A donor in a prolate valley

The masses along x, y and z are 1, 1 and 2. In effective atomic units H = ½p_x² + ½p_y² + 0.25p_z² − 1/r. Enclose E, the third level with L_z = m = 2 and odd parity under z → −z, in the 3D continuum.

Bounds are rounded outwards (lower ones down, upper ones up). Gaps and percentages come from the printed numbers.

Lowering every inverse mass to 0.5 leaves a Coulomb level with n = 6, so E ≥ −1/(2·0.5·6²) ≥ −0.02778.

To prove E ≥ ε, show that H − ε has at most two negative eigenvalues. For a share t of the kinetic energy, write H − ε = [t(p² + λ²)/2 − 1/r] + W. The bracket is diagonal in the Sturmians, which are Coulomb functions with the common exponent λ and ⟨1/r⟩ = 1. Its entries are tλn − 1, with n = radial nodes + ℓ + 1, so only the first few are negative. W is a sum of squares ‖Xψ‖². Projecting each Xψ on a few Sturmians can only lower it, and leaves a finite matrix (Bazley–Fox).

Take t = 0.5, λ = 0.28 and ε = −0.01961, so that W = 0.25(p_x² + p_y²) + 0.00001. Drop the last term, which is positive. Let c₁ to c₉ be ψ's coefficients on (nℓ) = 4f, 5f, 6f, 6h, 7f, 7h, 8f, 8h, 8k. The bracket is nonnegative on all others, and on these it gives
  −0.44c₁² − 0.3c₂² − 0.16c₃² − 0.16c₄² − 0.02c₅² − 0.02c₆² + 0.12c₇² + 0.12c₈² + 0.12c₉².
Projected on n ≤ 7, the term in p_x² + p_y² adds
  0.18618(c₁ + 0.34527c₂ − (3/128)c₃ + (21√5/128)c₄ − 0.049923c₅ + 0.12355c₆ − 0.023654c₇ + 0.045000c₈)²
  + 0.20508(c₂ + (22√2/75)c₃ − 0.016865c₄ − 0.14459c₅ + 0.35785c₆ − 0.068508c₇ + 0.13033c₈)²
  + 0.20533(c₃ − (√5/55)c₄ + (√30/20)c₅ − (√15/220)c₆ − (√330/110)c₇ + 0.31418c₈)²
  + 0.20182(c₄ + (7√3/111)c₆ − 0.070385c₈ + 0.50950c₉)²
  + 0.12833(c₅ − (√2/22)c₆ + (2√11/11)c₇ − (√13/22)c₈)²
  + 0.086683(c₆ + (√26/13)c₈ − 0.12957c₉)²
  + 0.070000(c₇)²
  + 0.070000(c₈)²
  + 0.070000(c₉)².
The sum has the diagonal −0.254, −0.0727, 0.0807, 0.0673, 0.128, 0.0988, 0.243, 0.232, 0.244. Eliminating c₉ down to c₁ gives the pivots 0.244, 0.231, 0.241, 0.091, 0.105, 0.013, 0.0053, −0.956, −0.723. With only two negative pivots, E ≥ −0.01961.

Now every square is projected on n ≤ N + 1 and ℓ ≤ max ℓ + 1. The upper bound is Rayleigh–Ritz's on n ≤ N, with its own λ, and both are checked in interval arithmetic.
N | max ℓ | functions | λ | t | lower | upper | gap/binding | seconds, given λ
6 | 5 | 4 | 0.3 | 0.44 | −0.0199 | −0.01750 | 0.13 | 0.07
8 | 7 | 9 | 0.25 | 0.5 | −0.018375 | −0.018240 | 0.0074 | 0.07
10 | 9 | 16 | 0.3 | 0.4 | −0.0183225 | −0.0183149 | 4.1e-4 | 0.07
13 | 12 | 30 | 0.3 | 0.4 | −0.01831868 | −0.01831841 | 1.5e-5 | 0.08
17 | 13 | 54 | 0.4 | 0.22 | −0.018318535 | −0.018318522 | 7.1e-7 | 0.08
λ and t are only roughly tuned in each row, so a row can do worse than an earlier bound. The binding energy obeys 0.018318522 ≤ −E ≤ 0.018318535, and relative gaps use its lower end. The earlier lower bounds fall short of the best upper one by 52% (heaviest mass) and 7.1% (the worked projection).

At N = 13 and ε = −0.01831868, W = 0.3(p_x² + p_y²) + 0.05p_z² + 0.00031868. Without the term in p_x² + p_y², the bound is −0.033; without p_z², the bound is −0.0198.

Keeping only the lowest angular momenta, at N = 13 and the same λ, with t searched afresh:
max ℓ | its weight in ψ at N = 17 (uncertified) | lower | upper
3 | 0.0781 | −0.0217 | −0.0166
5 | 0.8442 | −0.01901 | −0.01771
7 | 0.0743 | −0.018347 | −0.018268
9 | 0.0032 | −0.0183197 | −0.0183162

The best Ritz function's moments (uncertified) are ⟨1/r⟩ ≈ 0.0366, ⟨x² + y²⟩ ≈ 637, ⟨z²⟩ ≈ 373, ⟨p_x² + p_y²⟩ ≈ 0.0236 and ⟨p_z²⟩ ≈ 0.0261.

Other levels, bounded the same way:
sector | level | lower | upper | level − E ≥ | ≤
m = 0, even in z | 1 | −0.620761 | −0.620710 | −0.602443 | −0.602391
m = 0, odd in z | 1 | −0.185558 | −0.185557 | −0.167240 | −0.167238
m = 1, even in z | 1 | −0.141712 | −0.141700 | −0.123394 | −0.123381
m = 2, odd in z | 1 | −0.038534 | −0.038533 | −0.020216 | −0.020214

Varying the mass along z:
mass along z | binding at least | at most
0.6 | 0.011719 | 0.011720
1.4 | 0.016005 | 0.016007
2 | 0.018318 | 0.018319
2.8 | 0.020531 | 0.020532